A sum of squares for the XY model on a sawtooth ring of three triangles

Each site has a spin ½ with Pauli matrices X, Y, Z, and a string is a product of these. Enclose the lowest eigenvalue E₀ of
  (a) H = −3X₁X₂ + X₁X₃ + X₁X₅ − 3X₁X₆ − 3X₂X₃ − 3X₃X₄ + X₃X₅ − 3X₄X₅ − 3X₅X₆ − Y₁Y₂ − 3Y₁Y₃ − 3Y₁Y₅ − Y₁Y₆ − Y₂Y₃ − Y₃Y₄ − 3Y₃Y₅ − Y₄Y₅ − Y₅Y₆
  (b) H = X₁X₂ − 2X₁X₃ − 2X₁X₅ − 2X₁X₆ − 2X₂X₃ + X₃X₄ − 2X₃X₅ − 2X₄X₅ + X₅X₆ − Y₁Y₂ − 2Y₁Y₃ − 2Y₁Y₅ + Y₁Y₆ + Y₂Y₃ − Y₃Y₄ − 2Y₃Y₅ + Y₄Y₅ − Y₅Y₆

Bounds are rounded outwards (lower ones down, upper ones up). Unless stated otherwise, percentages come from the rounded numbers as printed.

(a) Giving each term its own lowest eigenvalue, E₀ ≥ −36. The aim is to write the energy as a constant plus squares A†A, whose means cannot be negative. H is unchanged by the site permutations (1 3 5)(2 4 6) and (1 3)(4 6). Average the ground state over the group that these generate, and write ≃ between operators that then have equal means. Then H ≃ −18X₁X₂ + 3X₁X₃ − 6Y₁Y₂ − 9Y₁Y₃. In A†A, two strings with real coefficients leave a cross term only if they commute, and a relative factor i reverses that. Take
  A₁ = 8 − 2X₁X₂ + X₁X₅ − 2X₁X₆ − 3X₅X₆ − 3Y₁Y₅ − 3Y₁Y₆ + iY₂Z₃X₄
    A₁†A₁ = 101 − 32X₁X₂ + 28X₁X₅ − 38X₁X₆ − 52X₅X₆ − 48Y₁Y₅ − 48Y₁Y₆ − 4X₂X₅ + 8X₂X₆ + 12X₁X₂X₅X₆ + 4X₁Z₂Z₃X₄ + 6Z₁Z₅ − 12Z₁Z₆ + 18Y₅Y₆ ≃ 101 − 122X₁X₂ + 28X₁X₃ − 48Y₁Y₃ − 30Y₁Y₂ − 4X₁X₄ + 8X₂X₄ + 12X₁X₂X₃X₄ + 4X₁Z₂Z₃X₄ + 6Z₁Z₃ − 12Z₁Z₂
  A₂ = 6X₁X₂ + X₁X₅ − 3X₁X₆ − 3X₅X₆ − 5iX₁Z₂Y₃
    A₂†A₂ = 80 + 12X₂X₅ − 36X₂X₆ − 36X₁X₂X₅X₆ − 60Y₂Y₃ − 6X₅X₆ − 6X₁X₆ + 18X₁X₅ ≃ 80 + 12X₁X₄ − 36X₂X₄ − 36X₁X₂X₃X₄ − 60Y₁Y₂ − 12X₁X₂ + 18X₁X₃
  A₃ = 3Y₁ − 4Y₅ + 2iZ₁X₂ − iX₁Z₅ + iZ₁X₆ + iX₁Z₆ − iX₅Z₆
    A₃†A₃ = 33 − 24Y₁Y₅ − 12X₁X₂ − 6Z₁Z₅ − 6X₁X₆ + 6Z₁Z₆ − 10X₁X₅ + 6Z₅Z₆ + 4X₂X₆ − 4Z₁X₂X₅Z₆ + 2Y₁Y₆ ≃ 33 − 24Y₁Y₃ − 18X₁X₂ − 6Z₁Z₃ + 12Z₁Z₂ − 10X₁X₃ + 4X₂X₄ − 4X₁Z₂Z₃X₄ + 2Y₁Y₂
Let W = 3A₁†A₁ + A₂†A₂ + 3A₃†A₃, and compare it with the energy term by term:
operator | coefficient in W | in 24H
X₁X₂ | 3·(−122) − 12 + 3·(−18) = −432 | −432
X₁X₃ | 3·28 + 18 + 3·(−10) = 72 | 72
Y₁Y₂ | 3·(−30) − 60 + 3·2 = −144 | −144
Y₁Y₃ | 3·(−48) + 3·(−24) = −216 | −216
X₁X₄ | 3·(−4) + 12 = 0 | 0
X₂X₄ | 3·8 − 36 + 3·4 = 0 | 0
X₁X₂X₃X₄ | 3·12 − 36 = 0 | 0
X₁Z₂Z₃X₄ | 3·4 + 3·(−4) = 0 | 0
Z₁Z₃ | 3·6 + 3·(−6) = 0 | 0
Z₁Z₂ | 3·(−12) + 3·12 = 0 | 0
1 | 3·101 + 80 + 3·33 = 482 | 0
So 24H ≃ W − 482. As ⟨W⟩ ≥ 0, E₀ ≥ −241/12 ≥ −20.0834.

For an upper bound, take these blocks side by side (unnormalized, with Z = 1 on ↑):
  (2 − 3i)|↑↑↑⟩ + (2 + 7i)|↑↑↓⟩ + (3 + 5i)|↑↓↑⟩ + (−5 − i)|↑↓↓⟩ + (3 + 5i)|↓↑↑⟩ + (−5 − i)|↓↑↓⟩ − 7|↓↓↑⟩ + (2 − 3i)|↓↓↓⟩ on sites 1, 5 and 6, with ⟨X₁⟩ = ⟨X₅⟩ = −27/62, ⟨Y₁⟩ = ⟨Y₅⟩ = 26/31, ⟨X₁X₅⟩ = 29/124, ⟨X₁X₆⟩ = ⟨X₅X₆⟩ = 15/31, ⟨Y₁Y₅⟩ = 91/124, ⟨Y₁Y₆⟩ = ⟨Y₅Y₆⟩ = 23/31
  (2 + 3i)|↑↑↑⟩ + (−5 − 2i)|↑↑↓⟩ − 6|↑↓↑⟩ + (4 − 3i)|↑↓↓⟩ + (−5 − 2i)|↓↑↑⟩ + (6 − 2i)|↓↑↓⟩ + (4 − 3i)|↓↓↑⟩ + (−1 + 3i)|↓↓↓⟩ on sites 2, 3 and 4, with ⟨X₂⟩ = ⟨X₄⟩ = −158/207, ⟨Y₂⟩ = ⟨Y₄⟩ = 40/69, ⟨X₃⟩ = −104/207, ⟨Y₃⟩ = 160/207, ⟨X₂X₃⟩ = ⟨X₃X₄⟩ = 116/207, ⟨Y₂Y₃⟩ = ⟨Y₃Y₄⟩ = 124/207
A term's mean is the product of its parts' means in the blocks. This gives ⟨H⟩ = −3·(−27/62)·(−158/207) + (−27/62)·(−104/207) + 29/124 − 3·(15/31) − 3·(116/207) − 3·(116/207) + (−104/207)·(−27/62) − 3·(−158/207)·(−27/62) − 3·(15/31) − (26/31)·(40/69) − 3·(26/31)·(160/207) − 3·(91/124) − 23/31 − 124/207 − 124/207 − 3·(160/207)·(26/31) − (40/69)·(26/31) − 23/31 ≤ −17.3341.

Hence −20.0834 ≤ E₀ ≤ −17.3341, a gap of 16% of the trial energy's depth below the spectrum's mean (at 0). Numerically (uncertified) E₀ ≈ −19.1786, so the upper bound has 67% of the slack. Of the unrounded lower bound's slack in the ground state, in shares rounded to add up, the squares in turn hold 18%, 19%, 63%.

(b) Term by term, E₀ ≥ −27. H is unchanged by the site permutation (1 3 5)(2 4 6). Average the ground state over the group that this generates, and write ≃ between operators that then have equal means. Then H ≃ 3X₁X₂ − 6X₁X₃ − 6X₁X₆ − 3Y₁Y₂ − 6Y₁Y₃ + 3Y₁Y₆. Take
  A₁ = 10 + 2X₁X₂ − 3X₁X₃ − 8X₂X₃ − 6Y₃Y₅ + 2iX₂Z₃Y₄
    A₁†A₁ = 217 + 88X₁X₂ − 92X₁X₃ − 172X₂X₃ − 120Y₃Y₅ − 24X₁X₂Y₃Y₅ − 12X₁X₂Y₃Y₄ − 32Y₃Y₄ + 24X₂X₃Y₄Y₅ ≃ 217 + 88X₁X₂ − 92X₁X₃ − 172X₁X₆ − 120Y₁Y₃ − 24X₁X₂Y₃Y₅ − 12X₁X₂Y₃Y₄ − 32Y₁Y₂ + 24X₁Y₂Y₃X₆
  A₂ = 5 + 3X₁X₅ − 3X₅X₆ − 5Y₁Y₂ − 9Y₁Y₃ + 2Y₂Y₃ − 4iZ₁Y₂X₃ + 2iX₁Y₂Z₃ + 3iZ₁Y₂X₅ − 6iY₁Z₃X₅
    A₂†A₂ = 218 + 60X₁X₅ − 30X₅X₆ − 68Y₁Y₂ − 126Y₁Y₃ + 110Y₂Y₃ − 18X₁X₆ + 18X₁Y₂Y₃X₅ + 30Y₁Y₂X₅X₆ + 54Y₁Y₃X₅X₆ − 12Y₂Y₃X₅X₆ − 48X₁X₃ − 132X₃X₅ ≃ 218 − 120X₁X₃ − 30X₁X₂ − 68Y₁Y₂ − 126Y₁Y₃ + 110Y₁Y₆ − 18X₁X₆ + 18X₁Y₂Y₃X₅ + 30X₁X₂Y₃Y₄ + 54X₁X₂Y₃Y₅ − 12X₁X₂Y₄Y₅
  A₃ = 10 + 3X₃X₄ − 5X₃X₅ − 7X₄X₅ − 5Y₁Y₅ + 2Y₁Y₆ − 3Y₅Y₆
    A₃² = 221 + 130X₃X₄ − 142X₃X₅ − 170X₄X₅ − 112Y₁Y₅ + 70Y₁Y₆ − 80Y₅Y₆ − 30Y₁X₃X₄Y₅ + 12Y₁X₃X₄Y₆ − 18X₃X₄Y₅Y₆ − 20Y₁X₃X₅Y₆ − 28Y₁X₄X₅Y₆ ≃ 221 + 130X₁X₂ − 142X₁X₃ − 170X₁X₆ − 112Y₁Y₃ + 70Y₁Y₆ − 80Y₁Y₂ − 30X₁X₂Y₃Y₅ + 12X₁X₂Y₄Y₅ − 18X₁X₂Y₃Y₄ − 20X₁Y₂Y₃X₅ − 28X₁Y₂Y₃X₆
Let W = A₁†A₁ + A₂†A₂ + A₃²:
operator | in W | in 60H
X₁X₂ | 88 − 30 + 130 = 188 | 180
X₁X₃ | −92 − 120 − 142 = −354 | −360
X₁X₆ | −172 − 18 − 170 = −360 | −360
Y₁Y₂ | −32 − 68 − 80 = −180 | −180
Y₁Y₃ | −120 − 126 − 112 = −358 | −360
Y₁Y₆ | 110 + 70 = 180 | 180
X₁X₂Y₃Y₅ | −24 + 54 − 30 = 0 | 0
X₁X₂Y₃Y₄ | −12 + 30 − 18 = 0 | 0
X₁Y₂Y₃X₆ | 24 − 28 = −4 | 0
X₁Y₂Y₃X₅ | 18 − 20 = −2 | 0
X₁X₂Y₄Y₅ | −12 + 12 = 0 | 0
1 | 217 + 218 + 221 = 656 | 0
So 60H ≃ W − 656 − 8X₁X₂ − 6X₁X₃ − 2Y₁Y₃ + 4X₁Y₂Y₃X₆ + 2X₁Y₂Y₃X₅. As ⟨W⟩ ≥ 0 and no string's mean exceeds 1 in size, E₀ ≥ (−656 − 8 − 6 − 2 − 4 − 2)/60 = −113/10 = −11.3.

For an upper bound, take these blocks side by side:
  |↑↑↑⟩ + 3|↑↑↓⟩ + 3|↑↓↑⟩ + 3|↑↓↓⟩ + 3|↓↑↑⟩ + 3|↓↑↓⟩ + 3|↓↓↑⟩ + |↓↓↓⟩ on sites 1, 3 and 5, with ⟨X₁⟩ = ⟨X₃⟩ = ⟨X₅⟩ = ⟨X₁X₃⟩ = ⟨X₁X₅⟩ = ⟨X₃X₅⟩ = 6/7, ⟨Y₁⟩ = ⟨Y₃⟩ = ⟨Y₅⟩ = 0, ⟨Y₁Y₃⟩ = ⟨Y₁Y₅⟩ = ⟨Y₃Y₅⟩ = 3/7
  |↑⟩ + |↓⟩ on site 2, with ⟨X₂⟩ = 1, ⟨Y₂⟩ = 0
  |↑⟩ + |↓⟩ on site 4, with ⟨X₄⟩ = 1, ⟨Y₄⟩ = 0
  |↑⟩ + |↓⟩ on site 6, with ⟨X₆⟩ = 1, ⟨Y₆⟩ = 0
This gives ⟨H⟩ = 6/7 − 2·(6/7) − 2·(6/7) − 2·(6/7) − 2·(6/7) + 6/7 − 2·(6/7) − 2·(6/7) + 6/7 − 2·(3/7) − 2·(3/7) − 2·(3/7) = −72/7 ≤ −10.2857.

Hence −11.3 ≤ E₀ ≤ −10.2857, a gap of 9.9% of the trial energy's depth below the spectrum's mean (at 0). Numerically E₀ ≈ −10.7913, so the lower bound has 50% of the slack. The squares hold 17%, 39%, 15%, and the leftover terms 29%.